Two-photon Rabi model: can a converged truncation be trusted?

A doublet (σz = ±1, σ₊ = σ₋† = |↑⟩⟨↓|) couples to an untruncated oscillator a. In units of a's quantum,
H = a†a + 4σz + 0.48(a² + a†²)(σ₊ + σ₋).
Among the states that H connects to |1,↓⟩ (one quantum), the lowest level seems to settle when a few are kept. Is that plateau the sector's ground energy?

Bounds are rounded outwards (lower ones down, upper ones up). Gaps and percentages come from the printed numbers, and the percentage for the plateau is rounded up.

a²σ₊ annihilates |1,↓⟩, and a†²σ₊ and a†²σ₋ alternately generate |1,↓⟩, |3,↑⟩, |5,↓⟩, |7,↑⟩, |9,↓⟩, …. In this chain d(n) = ⟨n|H|n⟩ and β(n) = ⟨n−1|H|n⟩², counting sites from 0.
|4j+1,↓⟩: d(2j) = (4j+1) − 4 = 4j − 3, β(2j) = 0.2304(4j+1)(4j).
|4j+3,↑⟩: d(2j+1) = (4j+3) + 4 = 4j + 7, β(2j+1) = 0.2304(4j+3)(4j+2).
Thus d = −3, 7, 1, 11, 5, 15, 9, 19, … and β = 0, 1.3824, 4.608, 9.6768, 16.5888, 25.344, 35.9424, 48.384, ….

Cut after sites 1, 2, 3, 4, 6 and 8, the chain gives the upper bounds −3.136380, −3.152865, −3.156561, −3.157348, −3.157608 and −3.157628.

Further along, a flat wave of alternating sign has about this energy:
n | (d(n) + d(n+1))/2 | β(n+1) | β(n+2) | mean d minus both √β
2 | 6 | 9.6768 | 16.5888 | −1.18
4 | 10 | 25.344 | 35.9424 | −1.03
10 | 22 | 116.5824 | 138.24 | −0.555
20 | 42 | 416.1024 | 456.192 | 0.243
40 | 82 | 1568.1024 | 1645.056 | 1.84
100 | 202 | 9447.7824 | 9635.328 | 6.64
200 | 402 | 37326.1824 | 37698.048 | 14.6
400 | 802 | 148378.9824 | 149119.488 | 30.6

For any weight q > 0, a link can lower the energy by at most qψ(n)² + (β/q)ψ(n−1)², by a completed square. So H ≥ diag R, with R(n) = d(n) − q(n) − β(n+1)/q(n+1) and q(0) = 0. The weights q(2j) = 0.48(4j+1) and q(2j+1) = 0.5(4j+3) give, for n ≥ 1,
R(2j) = 4j − 3 − 0.48(4j+1) − 0.4608(4j+2) = 0.2368j − 4.4016,
R(2j+1) = 4j + 7 − 0.5(4j+3) − 0.48(4j+4) = 0.08j + 3.58.
So the lowest energy is E ≥ R(2) = −4.1648.

Now keep up to 11 sites exact. Beyond site 10, R(n) ≥ R(12) = −2.9808 ≥ x = −3.15765, so there the pivots of H − x, eliminated inwards by p(n) = d(n) − x − β(n+1)/p(n+1), are at least q(n). From q(11) = 11.5, rounding down:
p(10): 20.15765 − 116.5824/11.5 → 10.02005
p(9): 26.15765 − 96.768/10.02005 → 16.50021
p(8): 16.15765 − 78.7968/16.50021 → 11.38214
p(7): 22.15765 − 62.6688/11.38214 → 16.65176
p(6): 12.15765 − 48.384/16.65176 → 9.25201
p(5): 18.15765 − 35.9424/9.25201 → 14.27282
p(4): 8.15765 − 25.344/14.27282 → 6.38196
p(3): 14.15765 − 16.5888/6.38196 → 11.55832
p(2): 4.15765 − 9.6768/11.55832 → 3.32043
p(1): 10.15765 − 4.608/3.32043 → 8.76987
p(0): 0.15765 − 1.3824/8.76987 → 0.00001
All are positive, so E ≥ −3.15765. Each row below is a separate certificate, whose pivots keep more digits than the worked ones. With S = d(0) − E ≈ 0.158:
last site kept | lower (pivots) | upper (chain cut there) | gap/S | time
1 | −4.17 (tail) | −3.13 | 6.6 | 3 ms
2 | −3.93 (tail) | −3.15 | 4.9 | 4 ms
4 | −3.70 (tail) | −3.15 | 3.5 | 4 ms
6 | −3.46 (tail) | −3.15 | 2.0 | 3 ms
8 | −3.218 (tail) | −3.157 | 0.39 | 4 ms
10 | −3.15763094 | −3.15763002 | 5.8e-6 | 3 ms
(tail): set by the least R further out.

So the plateau is the lowest level, to within 0.002% of S. The last trial state peaks on site 0, |1,↓⟩, with ⟨a†a⟩ ≈ 1.07 and ⟨σz⟩ ≈ −0.964 (uncertified). The first bound is short by 637% of S.